Is the CCSD density matrix that of any state? The metaphosphate ion (PO₃⁻) with P–O at 2.2 Å, (10e, 9o)

The model geometry is planar D3h, with these bond lengths in Å: each P–O 1.50. From there P–O1, P–O2 and P–O3 are set to 2.2 Å, the pieces moving rigidly. H is the Coulomb Hamiltonian of 10 electrons in the 9 natural orbitals of a ¹A₁ CASSCF/cc-pVDZ solution, with 15 inner orbitals (8 a₁, 2 b₁, 5 b₂) kept full. This finite model is defined by its integrals in double precision, and its lower bounds say nothing about the continuum.

Orbitals (C2v labels; main atomic weights):
1 (a₁): on P; P 3s 77%, O2/O3 2p 10%
2 (b₁): π(P–O2, P–O3); O2/O3 2p 50%, P 3p 49%
3 (b₂): σ(P–O2, P–O3); O2/O3 2p 69%, P 3p 30%
4 (a₁): σ(P–O1); P 3p 34%, O1 2p 33%, O2/O3 2p 29%
5 (a₂): nonbonding π; O2/O3 2p 100%
6 (b₁): π*(P–O2, P–O3); O2/O3 2p 50%, P 3p 48%
7 (a₁): σ*(P–O); O2/O3 2p 54%, O1 2p 30%
8 (b₂): σ*(P–O2, P–O3); P 3p 61%, O2/O3 2p 32%
9 (a₁): σ*(P–O1); P 3p 53%, O1 2p 32%

The determinant Φ with occupations |222220000⟩ lies at −564.8055 hartree. E is H's lowest singlet eigenvalue, in millihartree (mEh) from there, and −E will be called the correlation energy. Which positivity conditions do the CCSD moments break, and does that take the CCSD energy below E?

Energy bounds are rounded outwards (lower ones down, upper ones up), and the Hartree–Fock, MP2, CCSD and CCSD(T) energies towards E. The bounds' gaps, and the percentages that follow, come from the printed numbers.

⟨H⟩ is linear in the one- and two-electron density matrices (the moments), so its minimum under conditions that every state obeys is a lower bound, here certified in interval arithmetic. The minimizing moments are called the optimum. With annihilators a, occupations n = a†a and their total N, ⟨B†B⟩ ≥ 0 for any linear combination B of monomials aa (D), a†a† (Q) or a†a (G). For aaa (T1) or a†aa (T2), the three-electron terms cancel in ⟨B†B + BB†⟩ ≥ 0. The moments are spin-invariant, and obey the sum rules ⟨X(N − 10)⟩ = ⟨XS_z⟩ = 0 for X = 1 or a†a.

Full CI (1,380 ¹A₁ functions) gives a state Ψ with the leading weights |222220000⟩ 0.631, |222202000⟩ 0.056, |221211100⟩ 0.054, |222020200⟩ 0.036, |211212100⟩ 0.017, |211221010⟩ 0.017. Another singlet lies only about 26 mEh higher, so an optimum may resemble a mixture of states more than Ψ. Ψ proves E ≤ −324.41 and is numerically exact, so a lower bound's gap to that is its own slack. MP2, CCSD (iterated from the CISD amplitudes) and CCSD(T) are floating-point values for the same H, on the restricted Hartree–Fock solution that Φ relaxes to. Its HOMO–LUMO gap is 0.36 hartree. In mEh from Φ, it lies at −84.96, MP2 at −185.85, CCSD at −299.13 and CCSD(T) at −319.17. Counted from Hartree–Fock, as is usual, the correlation energy would be only 239.45 mEh, and the shares of −E below would be 1.4 times as large.

The CCSD moments are symmetrized matrix elements between its left (Λ) and right states. They obey the sum rules and give its energy, but since the two states differ, squares need not be positive. Like the optima, they are uncertified. In this selection, n with no arrow counts both spins, and S is an orbital's spin.
rounded mean of | Ψ | CCSD | DQG+T1+T2 | DQG
n₁ | 1.967 | 1.972 | 1.956 | 1.936
n₂ | 1.879 | 1.925 | 1.795 | 1.739
n₃ | 1.788 | 1.813 | 1.752 | 1.798
n₄ | 1.775 | 1.839 | 1.726 | 1.756
n₅ | 1.719 | 1.857 | 1.537 | 1.443
n₆ | 0.386 | 0.196 | 0.467 | 0.401
n₇ | 0.305 | 0.226 | 0.523 | 0.652
n₈ | 0.101 | 0.093 | 0.145 | 0.154
n₉ | 0.080 | 0.078 | 0.099 | 0.122
a†₆↑a†₆↓a₅↓a₅↑ | −0.230 | −0.070 | −0.203 | −0.226
a†₇↑a†₇↓a₄↓a₄↑ | −0.184 | −0.142 | −0.169 | −0.158
a†₆↑a†₆↓a₂↓a₂↑ | −0.121 | −0.150 | −0.131 | −0.172
S₃·S₇ | −0.045 | −0.052 | −0.029 | −0.015
S₅·S₆ | −0.040 | −0.074 | −0.042 | −0.039

An eigenvalue is the least value of a condition's mean square over B with coefficients of norm 1. For the CCSD moments:
condition | eigenvalue | its operator B
D | −0.020 | 0.90 a₆↓a₆↑ + 0.24 a₆↓a₂↑ − 0.24 a₆↑a₂↓ + 0.16 a₂↓a₂↑ − 0.13 a₇↓a₇↑ + …
Q | −0.014 | 0.92 a†₂↑a†₂↓ − 0.22 a†₂↑a†₆↓ + 0.22 a†₂↓a†₆↑ + 0.17 a†₆↑a†₆↓ + …
G | −0.039 | 0.57 a†₂↑a₆↑ + 0.57 a†₂↓a₆↓ + 0.29 a†₃↑a₈↑ + 0.29 a†₃↓a₈↓ − 0.15 a†₄↑a₇↑ + …
T1 | −0.017 | 0.70 a₆↓a₆↑a₁↑ − 0.38 a₇↑a₆↑a₂↓ + 0.35 a₇↑a₆↓a₂↑ − 0.21 a₆↓a₆↑a₄↑ + 0.19 a₆↓a₂↑a₁↑ + …
T2 | −0.047 | 0.42 a†₂↓a₆↓a₂↑ − 0.36 n₂↑a₆↑ + 0.35 n₆↑a₂↑ + 0.32 a†₃↓a₈↓a₂↑ + 0.28 a†₃↑a₈↑a₂↑ + …

CCSD violates D, for example on orbitals 2 [π(P–O2, P–O3)] and 6 [π*(P–O2, P–O3)]. Take B₁ = a₂↓a₂↑, B₂ = a₆↓a₂↑ and B₃ = a₆↓a₆↑.
rounded mean of | Ψ | CCSD
B₁†B₁ = n₂↑n₂↓ | 0.903 | 0.944
B₂†B₂ = n₂↑n₆↓ | 0.154 | 0.077
B₃†B₃ = n₆↑n₆↓ | 0.134 | 0.025
B₁†B₂ = n₂↑a†₂↓a₆↓ | 0.000 | −0.041
B₁†B₃ = a†₂↑a†₂↓a₆↓a₆↑ | −0.121 | −0.150
B₂†B₃ = n₆↓a†₂↑a₆↑ | −0.018 | −0.018
For B = B₁ + B₂ + 5B₃, the last column gives ⟨B†B⟩ = 0.944 + 0.077 + 25×0.025 − 2×0.041 − 10×0.150 − 10×0.018 = −0.116, against 3.017 in Ψ.

CCSD violates Q, for example on orbitals 2 [π(P–O2, P–O3)] and 6 [π*(P–O2, P–O3)]. Take B₁ = a†₆↑a†₆↓ and B₂ = a†₂↑a†₂↓.
rounded mean of | Ψ | CCSD
B₁†B₁ = (1−n₆↑)(1−n₆↓) = 1 − n₆↑ − n₆↓ + n₆↑n₆↓ | 0.748 | 0.829
B₂†B₂ = (1−n₂↑)(1−n₂↓) = 1 − n₂↑ − n₂↓ + n₂↑n₂↓ | 0.024 | 0.019
B₁†B₂ = a₆↓a₆↑a†₂↑a†₂↓ = a†₂↑a†₂↓a₆↓a₆↑ | −0.121 | −0.150
In the last column the cross term's size exceeds the Cauchy–Schwarz limit √(0.829×0.019) = 0.126. For B = B₁ + 5B₂, ⟨B†B⟩ = 0.829 + 25×0.019 − 10×0.150 = −0.196, against 0.138 in Ψ.

CCSD violates G, for example on orbitals 2 [π(P–O2, P–O3)] and 6 [π*(P–O2, P–O3)]. Take B₁ = a†₆↑a₂↓ and B₂ = a†₂↑a₆↓.
rounded mean of | Ψ | CCSD
B₁†B₁ = n₂↓(1−n₆↑) = n₂↓ − n₂↓n₆↑ | 0.786 | 0.885
B₂†B₂ = (1−n₂↑)n₆↓ = n₆↓ − n₂↑n₆↓ | 0.040 | 0.021
B₁†B₂ = a†₂↓a₆↑a†₂↑a₆↓ = −a†₂↑a†₂↓a₆↓a₆↑ | 0.121 | 0.150
In the last column the cross term's size exceeds the Cauchy–Schwarz limit √(0.885×0.021) = 0.136. For B = B₁ − 5B₂, ⟨B†B⟩ = 0.885 + 25×0.021 − 10×0.150 = −0.090, against 0.576 in Ψ.

CCSD violates T1, for example on orbitals 2 [π(P–O2, P–O3)], 3 [σ(P–O2, P–O3)], 6 [π*(P–O2, P–O3)], 7 [σ*(P–O)] and 8 [σ*(P–O2, P–O3)]. Take B₁ = a₈↑a₇↑a₂↑ and B₂ = a₇↑a₆↑a₃↑ (braces are anticommutators).
rounded mean of | Ψ | CCSD
{B₁†, B₁} = n₂↑n₇↑n₈↑ + (1−n₂↑)(1−n₇↑)(1−n₈↑) = 1 − n₂↑ − n₇↑ − n₈↑ + n₂↑n₇↑ + n₂↑n₈↑ + n₇↑n₈↑ | 0.0417 | 0.0303
{B₂†, B₂} = n₃↑n₆↑n₇↑ + (1−n₃↑)(1−n₆↑)(1−n₇↑) | 0.0406 | 0.0281
{B₁†, B₂} = −[n₇↑ + (1−n₇↑)]a†₂↑a†₈↑a₆↑a₃↑ = −a†₂↑a†₈↑a₆↑a₃↑ | −0.0235 | −0.0315
In the last column the cross term's size exceeds the Cauchy–Schwarz limit √(0.0303×0.0281) = 0.0292. For B = B₁ + B₂, ⟨B†B + BB†⟩ = 0.0303 + 0.0281 − 2×0.0315 = −0.0046, against 0.0353 in Ψ.

CCSD violates T2, for example on orbitals 2 [π(P–O2, P–O3)], 3 [σ(P–O2, P–O3)], 4 [σ(P–O1)], 5 [nonbonding π], 6 [π*(P–O2, P–O3)] and 8 [σ*(P–O2, P–O3)]. Take B₁ = a†₅↓a₄↑a₂↑, B₂ = a†₆↓a₈↑a₂↑ and B₃ = a†₂↓a₃↑a₂↑.
rounded mean of | Ψ | CCSD
{B₁†, B₁} = n₂↑n₄↑(1−n₅↓) + (1−n₂↑)(1−n₄↑)n₅↓ = n₅↓ + n₂↑n₄↑ − n₂↑n₅↓ − n₄↑n₅↓ | 0.1140 | 0.0637
{B₂†, B₂} = n₂↑(1−n₆↓)n₈↑ + (1−n₂↑)n₆↓(1−n₈↑) | 0.0561 | 0.0434
{B₃†, B₃} = n₂↑(1−n₂↓)n₃↑ + (1−n₂↑)n₂↓(1−n₃↑) | 0.0292 | 0.0091
{B₁†, B₂} = [n₂↑ + (1−n₂↑)]a†₄↑a†₆↓a₈↑a₅↓ = a†₄↑a†₆↓a₈↑a₅↓ | −0.0106 | −0.0090
{B₁†, B₃} = [n₂↑ + (1−n₂↑)]a†₂↓a†₄↑a₅↓a₃↑ = a†₂↓a†₄↑a₅↓a₃↑ | 0.0097 | 0.0115
{B₂†, B₃} = [n₂↑ + (1−n₂↑)]a†₂↓a†₈↑a₆↓a₃↑ = a†₂↓a†₈↑a₆↓a₃↑ | 0.0136 | 0.0189
For B = B₁ + 2B₂ − 4B₃, the last column gives ⟨B†B + BB†⟩ = 0.0637 + 4×0.0434 + 16×0.0091 − 4×0.0090 − 8×0.0115 − 16×0.0189 = −0.0475, against 0.4680 in Ψ.

The lower bounds L are:
conditions | L | gap over −E | seconds
DQ | −1784.89 | 450% | 0.3
DQG | −398.83 | 23% | 0.4
DQG+T1 | −375.30 | 16% | 0.8
DQG+T1+T2 | −347.39 | 7.1% | 6.1
Each comes with an identity ⟨H⟩ − L = a sum of squares, which holds for any moments that obey the sum rules. Split by condition, the certificates found give, in mEh:
certificate | moments | D | Q | G | T1 | T2 | rounding | ⟨H⟩ − L
DQ | Ψ | 374.26 | 1086.21 | – | – | – | 0.01 | 1460.48
DQ | CCSD | 387.55 | 1098.20 | – | – | – | 0.01 | 1485.76
DQG | Ψ | 4.34 | 16.33 | 53.74 | – | – | 0.01 | 74.42
DQG | CCSD | 5.34 | 19.81 | 74.56 | – | – | −0.01 | 99.70
DQG+T1 | Ψ | 0.67 | 5.46 | 28.51 | 16.24 | – | 0.01 | 50.89
DQG+T1 | CCSD | 1.24 | 8.80 | 46.99 | 19.14 | – | 0.00 | 76.17
DQG+T1+T2 | Ψ | 0.17 | 1.13 | 9.12 | 0.41 | 12.14 | 0.01 | 22.98
DQG+T1+T2 | CCSD | 0.82 | 3.29 | 16.67 | 0.55 | 26.93 | 0.00 | 48.26

CCSD is at least 25.28 mEh above E (about 7.8% of −E), although no state has its moments. CCSD(T) is at least 5.24 mEh above E (about 1.6% of −E). MP2 is at least 138.56 mEh above E (about 43% of −E).